From density inequalities to an energy bound: Lr⁸³⁺

Lr⁸³⁺ (calcium-like lawrencium) has 20 electrons and a fixed nucleus, with H = Σᵢ(−½∇ᵢ² − 103/rᵢ) + W (continuum, nonrelativistic, atomic units), where W sums 1/rᵢⱼ over 190 pairs. A state with density ρ has kinetic energy T ≥ K∫ρ^(5/3) with K = 2.235 (Lieb–Thirring, with Frank, Hundertmark, Jex and Nam's constant), and ⟨W⟩ ≥ D(ρ) − C∫ρ^(4/3) with C = 1.68 (Lieb–Oxford), where D is the Hartree energy. Use them to bound Lr⁸³⁺'s lowest energy E.

Bounds are rounded outwards (lower ones down, upper ones up). Gaps and percentages come from the printed numbers.

The Hartree–Fock determinant [Ar] 3d² ³F gives E ≤ −24993. It has T = 24994 against K∫ρ^(5/3) = 18127, and a repulsion 247 below its Hartree energy against the allowance C∫ρ^(4/3) = 526 (ρ spherically averaged). So Lieb–Thirring gives away 6867, or 27% of T, and Lieb–Oxford 279.

Without W, Lieb–Thirring gives E ≥ −1.471 × 103² × 20^(1/3) ≥ −42361, where the exact shells give −103²(2/2 + 8/8 + 10/18) ≥ −27112. To keep W, use D(ρ) ≥ ∫Vρ − D(σ), which drops D(ρ − σ) ≥ 0. Here σ is a sum of Gaussians of charges q and radii a, with the potential V = Σq erf(r/a)/r. Then E ≥ 20μ − D(σ) + ∫min[Kρ^(5/3) − Cρ^(4/3) − (103/r − V + μ)ρ], minimized over ρ at each point. With (q, a) = (0.19, 0.0017), (1.2, 0.0081), (4.5, 0.025), (14.1, 0.066) and μ = −510, E ≥ −39749. That is still 12637 below the bare shells.

Instead, apply Lieb–Thirring only to a share ε of T, just to tame the concave term, and keep the rest exact. As f(ρ) = εKρ^(5/3) − Cρ^(4/3) ≥ −C²ρ/(4εK), that costs about εT + 20C²/(4εK) = 24994ε + 6.31/ε, which suggests ε ≈ 0.016. The full bound is best at ε = 0.016, which leaves 20 electrons in h = −0.492∇² − 103/r + V − C²/(0.064K), a shift of about 19.7. Then (q, a) = (1.2, 0.0085), (6.5, 0.035), (12.3, 0.11) gives D(σ) ≤ 2274.7 (the unrounded sum of self-energies near 67.6, 482, 549 and cross terms near 244, 151, 782) and, per electron, the lower bounds 1s² −4997.2, 2s² −1110.3, 2p⁶ −1087.5, 3s² −463.5, 3p⁶ −454.3, 3d² −439.5, so E ≥ −23271.8 − 2274.7 ≥ −25547.

A better line under f is a tangent to its convex envelope g, taken at the local value of σ: f(ρ) ≥ g(σ) + g′(σ)(ρ − σ). For ε = 0.021, g = f above ρ = (C/(2εK))³ = 5733, where the determinant has about 6.5 electrons. Now h = −0.4895∇² − 103/r + V + g′(σ), with (q, a) = (0.17, 0.0044), (1.2, 0.01), (6.5, 0.036), (12.2, 0.11). The tables give its terms at a few radii (adding V's parts as rounded), and then its filled levels beside the unscreened ones.

r | σ | V | g′(σ)
0.01 | 106000 | 17 + 101 + 199 + 125 = 442 | 69.2
0.02 | 23900 | 8 + 60 + 185 + 124 = 377 | 0.382
0.05 | 4970 | 3 + 24 + 124 + 117 = 268 | −15.0
0.1 | 731 | 2 + 12 + 65 + 98 = 177 | −15.0
0.2 | 60.4 | 0.8 + 6.0 + 32.5 + 60.4 = 99.7 | −15.0

subshell | electrons | −103²/(1.958n²) | determinant's orbital energy | level ≥
1s | 2 | −5418 | −4963 | −4936.8
2s | 2 | −1355 | −1098 | −1102.7
2p | 6 | −1355 | −1075 | −1083.2
3s | 2 | −602 | −448 | −458.6
3p | 6 | −602 | −438 | −450.2
3d | 2 | −602 | −425 | −436.2

With D(σ) ≤ 2303.1 (the unrounded sum of self-energies near 2.62, 57.4, 468, 540 and cross terms near 21.1, 34.4, 21.3, 236, 150, 773) and ∫[σg′(σ) − g(σ)] ≤ 109.2, E ≥ −23069.0 − 2303.1 − 109.2 ≥ −25482. Other shares, with σ refitted, give:

ε | constant shift: E ≥ | tangent: E ≥ | gain
0.005 | −26136 | −26136 | none
0.01 | −25631 | −25620 | 11
0.04 | −25938 | −25566 | 372
0.08 | −26980 | −25851 | 1129

Evaluating each step in the determinant splits the gap (uncertified):

step | constant, ε = 0.016 | tangent, ε = 0.021
Lieb–Oxford | 279.0 | 279.0
Lieb–Thirring on εT | 109.9 | 144.2
replacing f by a line | 158.8 | 60.3
D(ρ − σ) | 0.2 | 0.1
the rest (orbital relaxation, mesh and rounding) | 6.1 | 5.4

The pointwise, constant and tangent bounds miss the determinant by 59%, 2.2% and 2.0% of its energy. In the last, Lieb–Oxford causes 57% of the gap. The bound −25482 closes 77% of the bare shells' gap. Onsager's smearing, which needs no share of T, gives the best bound, E ≥ −25217. The pointwise, constant and tangent bounds took 0.9, 1 and 5 seconds, but the constant one started from the σ of Onsager's bound, which took 3.